Local energies for a lattice exciton on a star with three arms

The bonds ⟨ij⟩ are 1–2, 1–3, 1–4. An electron hops with amplitude −t and a hole with −t′. They have energy U on the same site and V on bonded sites. Enclose the lowest eigenvalue E₀ for
  (a) t = 2; t′ = 1; U = −6; V = 0
  (b) t = 1; t′ = 2; U = −3; V = −1
  (c) t = 1; t′ = 2; U = −4; V = −2

Bounds are rounded outwards (lower ones down, upper ones up). Percentages come from the rounded numbers as printed.

(a) Let ψ depend on the particles' sites, in the order named. No off-diagonal element is positive, so by Perron–Frobenius some ground state is nonnegative and has every symmetry. Up to the site permutations (2 3 4) and (2 3), the amplitudes (with their weights) are ψ₁ on [1,1] (1), ψ₂ on [1,2] (3), ψ₃ on [2,1] (3), ψ₄ on [2,2] (3), ψ₅ on [2,3] (6). The weight w counts the configurations that share an amplitude. H is symmetric for the squared norm Σ wψ², and ⟨H⟩ = Σ wψ(Hψ)/Σ wψ². On the amplitudes, H acts as
  (Hψ)₁ = −6ψ₁ − 3ψ₂ − 6ψ₃
  (Hψ)₂ = −ψ₁ − 2ψ₄ − 4ψ₅
  (Hψ)₃ = −2ψ₁ − ψ₄ − 2ψ₅
  (Hψ)₄ = −2ψ₂ − ψ₃ − 6ψ₄
  (Hψ)₅ = −2ψ₂ − ψ₃
The row sums are −15, −7, −5, −9, −3, so E₀ ≥ −15 (Gershgorin).

For any positive ψ, the lowest level is a weighted average of the entry-by-entry ratios Hψ/ψ, as the overlap of ψ with that nonnegative ground state shows. So the least ratio is a lower bound (Barta), while ⟨H⟩ is an upper bound. ψ = (3, 1, 1, 1, 1) gives Hψ = (−27, −9, −9, −9, −3), with ratios −9, −9, −9, −9, −3. The least gives E₀ ≥ −9, and ⟨H⟩ = (−81 − 27 − 27 − 27 − 18)/(9 + 3 + 3 + 3 + 6) = −15/2 = −7.5.

ψ = (20, 5, 6, 7, 2) gives Hψ = (−171, −42, −51, −58, −16), with ratios of about −8.55, −8.4, −8.5, −8.29, −8. The least gives E₀ ≥ −8.55, and ⟨H⟩ = (−3420 − 630 − 918 − 1218 − 192)/(400 + 75 + 108 + 147 + 24) = −3189/377 ≤ −8.4588.

ψ = (54, 13, 16, 17, 5) gives Hψ = (−459, −108, −135, −144, −42), with ratios of about −8.5, −8.31, −8.44, −8.47, −8.4. The least gives E₀ ≥ −17/2 = −8.5, and ⟨H⟩ = (−24786 − 4212 − 6480 − 7344 − 1260)/(2916 + 507 + 768 + 867 + 150) = −237/28 ≤ −8.4642.

Hence −8.5 ≤ E₀ ≤ −8.4642, a gap of 1.5% of the trial energy's depth below the best unsymmetrized configuration (at −6). Numerically (uncertified) E₀ ≈ −8.4648, so the lower bound has 98% of the slack.

(b) Now
  (Hψ)₁ = −3ψ₁ − 6ψ₂ − 3ψ₃
  (Hψ)₂ = −2ψ₁ − ψ₂ − ψ₄ − 2ψ₅
  (Hψ)₃ = −ψ₁ − ψ₃ − 2ψ₄ − 4ψ₅
  (Hψ)₄ = −ψ₂ − 2ψ₃ − 3ψ₄
  (Hψ)₅ = −ψ₂ − 2ψ₃
The row sums are −12, −6, −8, −6, −3, so E₀ ≥ −12.

ψ = (4, 2, 2, 2, 1) gives Hψ = (−30, −14, −14, −12, −6), with ratios −7.5, −7, −7, −6, −6. The least gives E₀ ≥ −15/2 = −7.5, and ⟨H⟩ = (−120 − 84 − 84 − 72 − 36)/(16 + 12 + 12 + 12 + 6) = −198/29 ≤ −6.8275.

ψ = (20, 9, 9, 7, 4) gives Hψ = (−141, −64, −59, −48, −27), with ratios of about −7.05, −7.11, −6.56, −6.86, −6.75. The least gives E₀ ≥ −64/9 ≥ −7.1112, and ⟨H⟩ = (−2820 − 1728 − 1593 − 1008 − 648)/(400 + 243 + 243 + 147 + 96) = −7797/1129 ≤ −6.9061.

ψ = (77, 35, 31, 25, 14) gives Hψ = (−534, −242, −214, −172, −97), with ratios of about −6.94, −6.91, −6.90, −6.88, −6.93. The least gives E₀ ≥ −534/77 ≥ −6.9351, and ⟨H⟩ = (−41118 − 25410 − 19902 − 12900 − 8148)/(5929 + 3675 + 2883 + 1875 + 1176) ≤ −6.9171.

Hence −6.9351 ≤ E₀ ≤ −6.9171, a gap of 0.46% of the trial energy's depth below the best unsymmetrized configuration (at −3). Numerically E₀ ≈ −6.9172, so the lower bound has over 99% of the slack.

(c) Now
  (Hψ)₁ = −4ψ₁ − 6ψ₂ − 3ψ₃
  (Hψ)₂ = −2ψ₁ − 2ψ₂ − ψ₄ − 2ψ₅
  (Hψ)₃ = −ψ₁ − 2ψ₃ − 2ψ₄ − 4ψ₅
  (Hψ)₄ = −ψ₂ − 2ψ₃ − 4ψ₄
  (Hψ)₅ = −ψ₂ − 2ψ₃
The row sums are −13, −7, −9, −7, −3, so E₀ ≥ −13.

ψ = (4, 2, 2, 2, 1) gives Hψ = (−34, −16, −16, −14, −6), with ratios −8.5, −8, −8, −7, −6. The least gives E₀ ≥ −17/2 = −8.5, and ⟨H⟩ = (−136 − 96 − 96 − 84 − 36)/(16 + 12 + 12 + 12 + 6) = −224/29 ≤ −7.7241.

ψ = (13, 6, 5, 4, 2) gives Hψ = (−103, −46, −39, −32, −16), with ratios of about −7.92, −7.67, −7.8, −8, −8. The least gives E₀ ≥ −8, and ⟨H⟩ = (−1339 − 828 − 585 − 384 − 192)/(169 + 108 + 75 + 48 + 24) = −416/53 ≤ −7.8490.

ψ = (69, 31, 27, 22, 11) gives Hψ = (−543, −244, −211, −173, −85), with ratios of about −7.87, −7.87, −7.81, −7.86, −7.73. The least gives E₀ ≥ −244/31 ≥ −7.8710, and ⟨H⟩ = (−37467 − 22692 − 17091 − 11418 − 5610)/(4761 + 2883 + 2187 + 1452 + 726) ≤ −7.8506.

Hence −7.8710 ≤ E₀ ≤ −7.8506, a gap of 0.53% of the trial energy's depth below the best unsymmetrized configuration (at −4). Numerically E₀ ≈ −7.8509, so the lower bound has 99% of the slack.